The second electron miniband of an InAs/InP superlattice with seven layers in 18.5 nm

At zero in-plane momentum, an electron's envelope u(z) has H = −(d/dz) p (d/dz) + V, with p = (38.1/m) meV nm² for a relative mass m. These model layers repeat without end:

layer | material | d (nm) | V (meV) | m
1 | InP | 3 | 600 | 0.08
2 | InAs | 4 | 0 | 0.023
3 | InAs0.5P0.5 | 2 | 300 | 0.05
4 | InP | 1.5 | 600 | 0.08
5 | InAs0.5P0.5 | 3 | 300 | 0.05
6 | InP | 2 | 600 | 0.08
7 | InAs | 3 | 0 | 0.023

Enclose miniband 2 for all Bloch vectors, in meV.

All bounds are rounded outwards (lower ones down, upper ones up). Widths, gaps and percentages come from the printed bounds.

A free (Neumann) cut lets u jump, so it can only lower the levels. A hard (Dirichlet) one forces u = 0, and can only raise them. Neither leaves any dependence on the Bloch vector. Cutting all seven interfaces leaves boxes with levels V + p(jπ/d)², from j = 0 if free and j = 1 if hard. Here p ≈ 476.3, 1657, 762.0, 476.3, 762.0, 476.3, 1657 and pπ²/d² ≈ 522.3, 1022, 1880, 2089, 835.6, 1175, 1817. Rounded outwards, the free levels start 0, 0, 300 and the hard ones 1022, 1123, 1136.

Cutting through the middles of layers 1, 4 and 6 leaves three wells.

between layers | lowest free levels ≥ | lowest hard levels ≤
1 and 4 | 158.04, 574.80 | 181.08, 796.49
4 and 6 | 396.21 | 568.30
6 and 1 | 207.55, 894.00 | 295.10, 1579.54

Sorted, these put miniband 2 in [207.55, 295.10] and miniband 3 above 396.21, which proves a gap between them.

Each level is certified by a count. A layer's solution with end values u and w gives ⟨H − E⟩ = a(u² + w²) − 2buw, where q = √(|E − V|/p), a = pq cot qd and b = pq/sin qd (hyperbolic if E < V). Adding these forms gives an exact Schur complement, a cyclic matrix in which neighbouring interfaces couple by −b (the last by +b if u is antiperiodic). So the levels below E number Σ ⌊qd/π⌋, over layers with E > V, plus that matrix's negative pivots (Wittrick–Williams).

By Floquet theory the bottom of miniband 2 is the second antiperiodic level. At E = 243.55, with p and q unrounded in the later columns:

layer | E − V | q | qd | a | b
1 | −356.45 | 0.8651 | 2.595 | 416.6322 | 61.8311
2 | 243.55 | 0.3834 | 1.534 | 23.5396 | 635.6099
3 | −56.45 | 0.2722 | 0.544 | 417.9103 | 362.8141
4 | −356.45 | 0.8651 | 1.298 | 478.4633 | 243.2443
5 | −56.45 | 0.2722 | 0.817 | 308.0902 | 227.8260
6 | −356.45 | 0.8651 | 1.730 | 438.7438 | 150.7874
7 | 243.55 | 0.3834 | 1.150 | 284.0181 | 695.7817

From the interface before layer 1, the diagonal is 700.6503, 440.1718, 441.4499, 896.3736, 786.5535, 746.8340, 722.7619 and the corner entry 695.7817. These rounded entries have pivots 701, 435, −488, 1166, 736, 676, 0.0067, of the same signs as the exact ones, so the count is 0 + 1 = 1 and the bottom is above 243.55.

The top of miniband 2 is the second periodic level. At E = 244.32:

layer | E − V | q | qd | a | b
1 | −355.68 | 0.8642 | 2.593 | 416.208 | 61.940
2 | 244.32 | 0.3840 | 1.536 | 22.034 | 636.559
3 | −55.68 | 0.2703 | 0.541 | 417.416 | 363.054
4 | −355.68 | 0.8642 | 1.296 | 478.148 | 243.378
5 | −55.68 | 0.2703 | 0.811 | 307.382 | 228.157
6 | −355.68 | 0.8642 | 1.728 | 438.373 | 150.925
7 | 244.32 | 0.3840 | 1.152 | 283.081 | 696.316

From the interface before layer 1, the diagonal is 699.289, 438.242, 439.450, 895.564, 785.530, 745.755, 721.454 and the corner entry −696.316. These rounded entries have pivots 699, 433, −497, 1161, 735, 675, −0.024, of the same signs as the exact ones, so the count is 0 + 2 = 2 and the top is below 244.32.

Bisecting on the same count gives the levels for each choice of cut:

cut at | bottom ≥ | top ≤ | excess over the last row's width | time
every interface | 0 | 1123 | 1.5×10⁵% | –
every barrier | 207.55 | 295.10 | 1.1×10⁴% | 0.4 s
middle of layer 1 only | 230.9 | 255.4 | 3103% | 0.1 s on average
middle of layer 2 only | 184 | 450 | 3.5×10⁴% | –
middle of layer 3 only | 243.28 | 250.54 | 849% | –
middle of layer 4 only | 243.534 | 244.316 | 2.2% | –
middle of layer 5 only | 241.91 | 246.03 | 439% | –
middle of layer 6 only | 219.5 | 279.9 | 7795% | –
middle of layer 7 only | 240 | 455 | 2.8×10⁴% | –
no cut | 243.551 | 244.316 | – | 72 ms

The free cut in layer 6 loses about 24 at the bottom. Adding γu² just after it and subtracting γu² just before it changes nothing in the uncut crystal, but makes the bound 234.305 at γ = 180, 243.549 at γ = 370 and 168.129 at γ = 740 meV nm. These γ are chosen from the uncut crystal's edge state, as about half, once and twice its p(du/dz)/u ≈ 370 there.

With no cut, the bottom is also at most 243.552 and the top at least 244.315, so the width lies in [0.763, 0.765]. Miniband 1 ends in [168.128, 168.129], so the gap below lies in [75.422, 75.424]. Miniband 3 starts in [459.999, 460.000], so the gap above lies in [215.683, 215.685].